Ground-state bootstrap of a pair of double wells

On the whole of ℝ², with ħ = 1, H = ½(p_x² + p_y²) + V and
  V = −(x² + y²) + 0.25(x⁴ + y⁴) + xy.
Bound the ground energy E₀ on both sides.

Bounds, including derived ones, are rounded outwards (lower ones down, upper ones up). Widths and growth factors come from the printed numbers, and keep two significant digits.

Expanded, V = 0.25x⁴ + 0.25y⁴ − x² + xy − y². The ground state is invariant under (x, y) → (−x, −y) and (x, y) → (y, x). The partial derivatives of V are
  V_x = x³ − 2x + y
  V_y = y³ + x − 2y
Stationarity, ⟨[H, O]⟩ = 0, gives
  O = xp_x: ⟨p_x²⟩ = ⟨x⁴⟩ − 2⟨x²⟩ + ⟨xy⟩
So E₀ = ⟨ε⟩, with ε = 0.75x⁴ + 0.75y⁴ − 2x² + 2xy − 2y².

Every state has ⟨O†O⟩ ≥ 0, and the ground state also has ⟨O†[H, O]⟩ ≥ 0, as O cannot lower its energy. For O = ∂_x + W, with a polynomial W, these are ⟨P⟩ ≥ 0 and ⟨N⟩ ≥ 0, where
  P = xV_x + W² − W_x, N = ½V_xx − 2WV_x + 0.5|∇W|², and likewise in the other variables.

From below:
  O = ∂_x + 0.7x + 0.7y: P₁ = x⁴ − 1.51x² + 1.98xy + 0.49y² − 0.7
  O = ∂_y + 0.7x + 0.7y: P₂ = y⁴ + 0.49x² + 1.98xy − 1.51y² − 0.7
  ε − 0.5P₁ − 0.5P₂ = 0.25x⁴ + 0.25y⁴ − 1.49x² + 0.02xy − 1.49y² + 0.7
This equals −3.9 + Σ vᵀGv, where the positive pivots of G's Gaussian elimination show that it is a sum of squares:
  v = (y², x², 1), G = [0.25, 0, −0.751; 0, 0.25, −0.751; −0.751, −0.751, 4.6], pivots ≈ 0.25, 0.25, 0.088
  v = (y, x), G = [0.012, 0.01; 0.01, 0.012], pivots ≈ 0.012, 0.0037
Hence E₀ ≥ −3.9.

From above:
  O = ∂_x + 1.3x + 0.1y: N₃ = −2.6x⁴ − 0.2x³y + 6.7x² − 2.2xy − 0.2y² − 0.15
  O = ∂_y + 0.1x + 1.3y: N₄ = −0.2xy³ − 2.6y⁴ − 0.2x² − 2.2xy + 6.7y² − 0.15
  −ε − 0.33N₃ − 0.33N₄ = 0.108x⁴ + 0.066x³y + 0.066xy³ + 0.108y⁴ − 0.145x² − 0.548xy − 0.145y² + 0.099
This equals −0.5 + vᵀGv:
  v = (y², xy, x², 1), G = [0.108, 0.033, −0.08, −0.0725; 0.033, 0.16, 0.033, −0.274; −0.08, 0.033, 0.108, −0.0725; −0.0725, −0.274, −0.0725, 0.599], pivots ≈ 0.11, 0.15, 0.027, 0.094
Hence E₀ ≤ 0.5.

Give weight 1 to x and y and weight 2 to each momentum. Both conditions, for all O up to a total weight, and stationarity, for products of two such O, form a semidefinite program in the moments. Its least and greatest ⟨H⟩ bound E₀, and its duals are checked exactly. The width between the bounds is relative to the zero-point energy, E₀ − min V ≈ 2.47.

constraints | free moments | lower | upper | width | seconds
⟨V⟩ with position moments only | 5 | −4.5001 | none | — | 0.02
weight 2, without ⟨O†[H, O]⟩ ≥ 0 | 5 | −3.78 | none | — | 0.03
weight 2 (8 operators) | 5 | −3.78 | 0.21 | 1.6 | 0.06
weight 3 (16 operators) | 10 | −2.14 | −0.51 | 0.66 | 0.08
weight 4 (30 operators) | 16 | −2.0328 | −1.80 | 0.094 | 0.1
weight 5 (50 operators) | 25 | −2.02648 | −2.0157 | 0.0044 | 0.3
weight 6 (80 operators) | 35 | −2.025773 | −2.0231 | 0.0011 | 0.8
weight 7 (120 operators) | 49 | −2.02575987 | −2.0237 | 8.3×10⁻⁴ | 2
weight 8 (175 operators) | 64 | −2.02575983 | −2.02575924 | 2.4×10⁻⁷ | 8

Trial states give E₀ ≤ −2.010 (Hartree product) and E₀ ≤ −2.02575981 (44 oscillator states a variable). The bootstrap's upper bound passes the first at weight 5.

With constraints left out at weight 5, each bound's distance from the opposite end of the best interval, [−2.02575983, −2.02575981], grows by the factor in brackets:

restriction | lower | upper
momenta appear in no product | −2.25 (×310) | −0.31 (×170)
no product of two momenta | −2.037 (×16) | −1.81 (×21)
no O above weight 2 mixes variables | −2.037 (×16) | −1.38 (×64)
⟨O†O⟩ only without momenta | −2.0274 (×2.3) | −1.90 (×13)
⟨O†[H, O]⟩ ≥ 0 only to weight 4, stationarity kept | −2.0328 (×9.8) | −1.80 (×22)

The same constraints bound other means. The further columns are uncertified.

mean of | certified at weight 5 | a loose optimum at weight 2, without ⟨O†[H, O]⟩ ≥ 0 | Hartree product state
x² | [2.539, 2.560] | 3.01 | 2.57
xy | [−2.354, −2.328] | −2.65 | −2.34
x⁴ | [8.530, 8.615] | 9.05 | 8.64
p_x² | [1.121, 1.143] | 0.38 | 1.15

The covariance of x and y is in [−2.354, −2.328], so they are anticorrelated. The variance of x is at least 2.539, so the dipole sum rule makes its polarizability at least 4 × 2.539² ≥ 25.786. The harmonic approximation min V + ½Σω, with min V ≈ −4.5 and ω ≈ 2.45, 2.83, gives −1.86, which is provably too high.